BC₃²²⁺ as an irregular planar cluster: a lower bound from the local energy of a combination of Slater functions

An electron moves around these fixed nuclei, with positions (x, y, z) in bohr:
  1: charge 5 at (0.09, 0.14, 0)
  2: charge 6 at (−0.21, 0.05, 0)
  3: charge 6 at (0.22, −0.04, 0)
  4: charge 6 at (−0.06, −0.1, 0)
E is the ground-state energy. In atomic units, without the constant repulsion between the nuclei, H = −∇²/2 + V, where V is the sum over the nuclei of −(charge)/(distance from the nucleus). Write Δ for ∇².
A variational calculation with many Gaussians gives E ≈ −88.60 (computed). The task is to prove a lower bound without a basis set.

Terms that are alike share a coefficient, and are written as sums:
  Σ is over all the nuclei
  Σ_A is over nucleus 1
  Σ_C is over nucleus 3
  Σ_K is over the pair (1, 3), 0.22 apart
  Σ_L is over the pair (2, 4), 0.21 apart
  Σ_M is over the pair (1, 2), 0.31 apart
  Σ_N is over the pair (1, 4), 0.28 apart
  Σ_O is over the pair (3, 4), 0.29 apart
Inside a sum, a is the electron's distance from the first nucleus and b from the second. So |∇a| = 1 and Δa = 2/a, and c = ∇a·∇b is the cosine of the angle between the directions to the two nuclei. Also r² = x² + y² + z².

For a positive function P, which may have cusps but no kink across a surface, the local energy of φ = P is
  W = Hφ/φ = V − ΔP/(2P).
For any state ψ, integration by parts gives ⟨ψ|H − W|ψ⟩ = ∫|∇ψ − ψ∇φ/φ|²/2 ≥ 0, so E ≥ inf W (Barta's inequality). If P is a linear combination of fixed functions, W ≥ a given bound is one linear constraint on the coefficients for each point, so the best bound comes from linear programs, and needs no integrals. Only a few constraints are active. Adding a multiple of f to P changes W at the rate ((V − W)f − Δf/2)/P. The sum of these rates, weighted by the active constraints' Lagrange multipliers, is the rate at which the best bound starts to change, so it gives the coefficient's sign. The exception is an f that outgrows P far away, as a negative coefficient would then make P negative. Limits are for ε → 0⁺. Where W diverges, the constraint is that its leading coefficient is not negative, and the rates are those of that coefficient. The rates use the printed coefficients. Multipliers and optimized values are only computed. The multipliers add up to 1, apart from those where W diverges, and negligible ones are left out. “Proved” means that P > 0 and W ≥ the bound were verified for all configurations by interval arithmetic on boxes, with 1/r as a coordinate far away, and with each pole bounded through its coefficient. Proved bounds are rounded down, and the gaps and their percentages come from the bounds and E as printed.

Far away, W tends to −k²/2 if P falls off as exp(−kr), so the bound can only approach E if k ≤ √(−2E) ≈ 13.3. Start with equal orbitals on all the nuclei, P = Σ(exp(−11a)). At a nucleus, W has a pole with coefficient 11/P minus the charge. For one nucleus of each kind:
  nucleus 1: P ≈ 1.163, coefficient 4.458
  nucleus 2: P ≈ 1.137, coefficient 3.675
  nucleus 3: P ≈ 1.138, coefficient 3.666
  nucleus 4: P ≈ 1.184, coefficient 3.291
No pole is negative, and E ≥ −124 is proved, which leaves a gap of 35 to the computed E. W is lowest at (0.03, 0, 0), 0.13 from nucleus 4, which is constraint (1).

Each new term comes from a scan of simple ones, with exponents and constants sized from the variational calculation. Every candidate in turn is added, with all the coefficients roughly optimized, and is set aside if that fails or makes them very large. One of the rest is picked by how close its bound comes to the computed E, with a penalty for a long formula. The other candidates shown are sampled afterwards, favouring those that gain, but leaving out any that beat it or nearly tie. Pairs of the candidates shown are tried too, though some may be skipped. A pair is kept only if it looks clearly better than those tried that include the term picked and have no tiny coefficient. The search also tries dropping a term that it added earlier. These tries are reported only when they are adopted.

Round 1. About 180 candidates are tried for a term βf, including these:
  f = Σ_N(exp(−5.5a − 11b)), Δf = Σ_N((−11/a − 22/b + 151.25 + 121c) exp(−5.5a − 11b)).
  f = Σ_M((a − b) exp(−11a)), Δf = Σ_M((2/a − 2/b − 44 + 22b/a + 121a − 121b + 22c) exp(−11a)).
  f = exp(−20√(0.1 + r²)), Δf = (400r²/(0.1 + r²) + 20r²/((0.1 + r²)√(0.1 + r²)) − 60/√(0.1 + r²)) exp(−20√(0.1 + r²)).
  f = Σ_N((a + b) exp(−5.5a − 5.5b)), Δf = Σ_N((2/a − 11(a + b)/a + 2/b − 11(a + b)/b − 22(1 + c) + 60.5(1 + c)(a + b)) exp(−5.5a − 5.5b)). It outgrows P far away, so β ≥ 0.
  f = Σ_L(exp(−11a)/(0.5 + b)), Δf = Σ_L((−22/(a(0.5 + b)) + 121/(0.5 + b) − 2/(b(0.5 + b)²) + 22c/(0.5 + b)² + 2/(0.5 + b)³) exp(−11a)).
  f = Σ_C(a exp(−30a)), Δf = Σ_C((2/a − 120 + 900a) exp(−30a)).
  f = Σ_K(a exp(−11b)), Δf = Σ_K((2/a − 22a/b + 121a − 22c) exp(−11b)). It outgrows P far away, so β ≥ 0.
With all the coefficients optimized again:
  f | rate at (1) | best β | bound
  Σ_N(exp(−5.5a − 11b)) | 15 | 3.6 | −113
  Σ_M((a − b) exp(−11a)) | 3.3 | 1.8 | −119
  exp(−20√(0.1 + r²)) | 0.24 | 410 | −107
  Σ_N((a + b) exp(−5.5a − 5.5b)) | 1.9 | 11 | −115
  Σ_L(exp(−11a)/(0.5 + b)) | −4.3 | −0.14 | −123
  Σ_C(a exp(−30a)) | −0.17 | −12 | −123
  Σ_K(a exp(−11b)) | −1.3 | no gain (meaning under about 1% of what is left to gain)
Keep exp(−20√(0.1 + r²)), so that P = Σ(exp(−11a)) + β exp(−20√(0.1 + r²)).
With β = 400, E ≥ −106.9 is proved, which leaves a gap of 18.
At the optimum, the active constraint is:
  (1) (−0.15, −0.02, 0), 0.092 from nucleus 2: multiplier 1

Round 2. About 180 candidates are tried for a term γf, including these:
  f = Σ_L((a − b)² exp(−5.5a − 5.5b)), Δf = Σ_L((4(a − b)/a − 11(a − b)²/a − 4(a − b)/b − 11(a − b)²/b + 4(1 − c) + 60.5(1 + c)(a − b)²) exp(−5.5a − 5.5b)).
  f = Σ_O((a − b) exp(−11a)), Δf = Σ_O((2/a − 2/b − 44 + 22b/a + 121a − 121b + 22c) exp(−11a)).
  f = Σ_C(a exp(−20a)), Δf = Σ_C((2/a − 80 + 400a) exp(−20a)).
  f = x² exp(−11√(0.03 + r²))/(0.03 + r²), Δf = (2/(0.03 + r²) − 77x²/((0.03 + r²)√(0.03 + r²)) − 14x²/(0.03 + r²)² + 121r²x²/(0.03 + r²)² + 55r²x²/((0.03 + r²)²√(0.03 + r²)) + 8r²x²/(0.03 + r²)³) exp(−11√(0.03 + r²)).
With all the coefficients optimized again:
  f | rate at (1) | best γ | bound
  Σ_L((a − b)² exp(−5.5a − 5.5b)) | −1.1 | −10 | −105.7
  Σ_O((a − b) exp(−11a)) | −0.16 | no gain
  Σ_C(a exp(−20a)) | −0.030 | no gain
  x² exp(−11√(0.03 + r²))/(0.03 + r²) | 3.3 | 2.0 | −100.1
Keep x² exp(−11√(0.03 + r²))/(0.03 + r²), so that P = Σ(exp(−11a)) + β exp(−20√(0.1 + r²)) + γx² exp(−11√(0.03 + r²))/(0.03 + r²).
With γ = 2 and β = 250, E ≥ −100.3 is proved, which leaves a gap of 12.
At the optimum, the active constraints are:
  (1) (0, 0.01, 0.34), 0.36 from nucleus 4: multiplier 0.46
  (2) (−0.15, −0.03, 0), 0.10 from nucleus 2: multiplier 0.37
  (3) (−0.01, −0.05, 0), 0.071 from nucleus 4: multiplier 0.17

Round 3. About 180 candidates are tried for a term δf, including these:
  f = Σ_N(ab exp(−5.5a − 5.5b)), Δf = Σ_N((2a/b + 2b/a − 11a(2 + c) − 11b(2 + c) + 2c + 60.5ab(1 + c)) exp(−5.5a − 5.5b)). It outgrows P far away, so δ ≥ 0.
  f = Σ_N((a − b) exp(−11a)), Δf = Σ_N((2/a − 2/b − 44 + 22b/a + 121a − 121b + 22c) exp(−11a)).
  f = Σ_C(a³ exp(−11a)), Δf = Σ_C((12a − 88a² + 121a³) exp(−11a)). It outgrows P far away, so δ ≥ 0.
  f = Σ_N(exp(−5.5a − 5.5b)), Δf = Σ_N((−11/a − 11/b + 60.5(1 + c)) exp(−5.5a − 5.5b)).
  f = Σ_A(a² exp(−20a)), Δf = Σ_A((6 − 120a + 400a²) exp(−20a)).
With all the coefficients optimized again:
  f | rates at (1), (2), (3) | weighted sum | best δ | bound
  Σ_N(ab exp(−5.5a − 5.5b)) | 1.4, −0.11, −0.32 | 0.55 | 0.93 | −99.8
  Σ_N((a − b) exp(−11a)) | 0.69, 0.032, 1.7 | 0.62 | 1.5 | −99.2
  Σ_C(a³ exp(−11a)) | 0.49, −0.028, −0.037 | 0.21 | 2.9 | −99.7
  Σ_N(exp(−5.5a − 5.5b)) | 4.0, −2.0, 7.6 | 2.4 | 1.5 | −98.1
  Σ_A(a² exp(−20a)) | −0.020, −0.019, −0.026 | −0.021 | no gain
Keep Σ_N(exp(−5.5a − 5.5b)), so that P = Σ(exp(−11a)) + β exp(−20√(0.1 + r²)) + γx² exp(−11√(0.03 + r²))/(0.03 + r²) + δ Σ_N(exp(−5.5a − 5.5b)).
With δ = 1.5, γ = 4 and β = 230, E ≥ −98.3 is proved, which leaves a gap of 9.7.

So far, P = Σ(exp(−11a)) + 230 exp(−20√(0.1 + r²)) + 4x² exp(−11√(0.03 + r²))/(0.03 + r²) + 1.5 Σ_N(exp(−5.5a − 5.5b))
gives E ≥ −98.3. The gap is 11% of the binding energy, −E.

The search went further, and tried other values of k. Those steps are left out, as each gained little or was not proved, but they did lead to a better bound. The best one proved is E ≥ −95.8, which leaves a gap of 7.2, and comes from
  P = Σ(exp(−11a)) + 220 exp(−20√(0.1 + r²)) + 4.3x² exp(−11√(0.03 + r²))/(0.03 + r²) + 2.4 Σ_N(exp(−5.5a − 5.5b)) − 0.5 Σ_N(exp(−11a)/(0.5 + b)) + 2 Σ_L((a² − b²) exp(−20a)).